Temple's inequality for the transverse-field Ising model on an open chain of five sites

The bonds ⟨ij⟩ are 1–2, 2–3, 3–4, 4–5. With Pauli matrices, H = Σ J ZᵢZⱼ − Σ h Xᵢ. Enclose the lowest eigenvalue E₀ for
  J = 1; h = 2

Bounds on energies and overlaps are rounded outwards (lower ones down, upper ones up). Percentages come from the rounded numbers as printed.

No off-diagonal element is positive, so by Perron–Frobenius some ground state is nonnegative and has every symmetry. Up to the site permutation (1 5)(2 4), and flipping all spins, the amplitudes (with their weights) are ψ₁ on ↑↑↑↑↑ (2), ψ₂ on ↓↑↑↑↑ (4), ψ₃ on ↑↓↑↑↑ (4), ψ₄ on ↑↑↓↑↑ (2), ψ₅ on ↓↓↑↑↑ (4), ψ₆ on ↓↑↓↑↑ (4), ψ₇ on ↓↑↑↓↑ (4), ψ₈ on ↓↑↑↑↓ (2), ψ₉ on ↑↓↓↑↑ (4), ψ₁₀ on ↑↓↑↓↑ (2). The weight w counts the configurations that share an amplitude. H is symmetric for the squared norm Σ wψ², and ⟨H⟩ = Σ wψ(Hψ)/Σ wψ². On the amplitudes, H acts as
  (Hψ)₁ = 4ψ₁ − 4ψ₂ − 4ψ₃ − 2ψ₄
  (Hψ)₂ = −2ψ₁ + 2ψ₂ − 2ψ₅ − 2ψ₆ − 2ψ₇ − 2ψ₈
  (Hψ)₃ = −2ψ₁ − 2ψ₅ − 2ψ₇ − 2ψ₉ − 2ψ₁₀
  (Hψ)₄ = −2ψ₁ − 4ψ₆ − 4ψ₉
  (Hψ)₅ = −2ψ₂ − 2ψ₃ − 2ψ₆ − 2ψ₉
  (Hψ)₆ = −2ψ₂ − 2ψ₄ − 2ψ₅ − 2ψ₆ − 2ψ₇ − 2ψ₁₀
  (Hψ)₇ = −2ψ₂ − 2ψ₃ − 2ψ₆ − 4ψ₇ − 2ψ₉
  (Hψ)₈ = −4ψ₂ − 4ψ₉ − 2ψ₁₀
  (Hψ)₉ = −2ψ₃ − 2ψ₄ − 2ψ₅ − 2ψ₇ − 2ψ₈
  (Hψ)₁₀ = −4ψ₃ − 4ψ₆ − 2ψ₈ − 4ψ₁₀

Delete row and column 6. What is left maps (2, 2, 3, 2, 2, 3, 3, 3, 4) to (−16, −16, −28, −16, −16, −28, −28, −26, −34), so none of its levels is below the smallest entry-by-entry ratio of the second vector to the first (Barta). By interlacing, the second level of these equations is at least β = −28/3. Then ⟨(H − E₀)(H − β)⟩ ≥ 0 gives E₀ ≥ ⟨H⟩ − σ²/(β − ⟨H⟩), for a state of variance σ² with ⟨H⟩ < β (Temple), while E₀ ≤ ⟨H⟩.

ψ = (1, 2, 2, 2, 2, 3, 3, 2, 2, 4) has Hψ = (−16, −18, −24, −22, −18, −32, −30, −24, −22, −40), and
  ⟨ψ|ψ⟩ = 2 + 16 + 16 + 8 + 16 + 36 + 36 + 8 + 16 + 32 = 186
  ⟨ψ|Hψ⟩ = −32 − 144 − 192 − 88 − 144 − 384 − 360 − 96 − 176 − 320 = −1936
  ⟨Hψ|Hψ⟩ = 512 + 1296 + 2304 + 968 + 1296 + 4096 + 3600 + 1152 + 1936 + 3200 = 20360
So ⟨H⟩ = −1936/186 = −968/93 ≤ −10.4086 and σ² = 20360/186 − (1936/186)² ≈ 1.1234. In terms of the three sums, Temple's bound is (β⟨ψ|Hψ⟩ − ⟨Hψ|Hψ⟩)/(β⟨ψ|ψ⟩ − ⟨ψ|Hψ⟩), so E₀ ≥ [−(28/3)·(−1936) − 20360]/[−(28/3)·186 + 1936] = −859/75 ≥ −11.4534.

ψ = (6, 7, 9, 9, 7, 12, 11, 9, 9, 16) has Hψ = (−58, −76, −98, −96, −74, −124, −118, −96, −90, −166), and
  ⟨ψ|ψ⟩ = 72 + 196 + 324 + 162 + 196 + 576 + 484 + 162 + 324 + 512 = 3008
  ⟨ψ|Hψ⟩ = −696 − 2128 − 3528 − 1728 − 2072 − 5952 − 5192 − 1728 − 3240 − 5312 = −31576
  ⟨Hψ|Hψ⟩ = 6728 + 23104 + 38416 + 18432 + 21904 + 61504 + 55696 + 18432 + 32400 + 55112 = 331728
So ⟨H⟩ = −31576/3008 = −3947/376 ≤ −10.4973 and σ² = 331728/3008 − (31576/3008)² ≈ 0.0878. Then E₀ ≥ [−(28/3)·(−31576) − 331728]/[−(28/3)·3008 + 31576] ≥ −10.5728. This state's squared overlap with the ground state is at least (β − ⟨H⟩)/(β − E₀) (Eckart), and so by the lower bound at least 0.939.

Hence −10.5728 ≤ E₀ ≤ −10.4973, a gap of 1.2% of the trial energy's depth below the best unsymmetrized configuration (at −4). Numerically (uncertified) E₀ ≈ −10.5039, so the lower bound has 91% of the slack.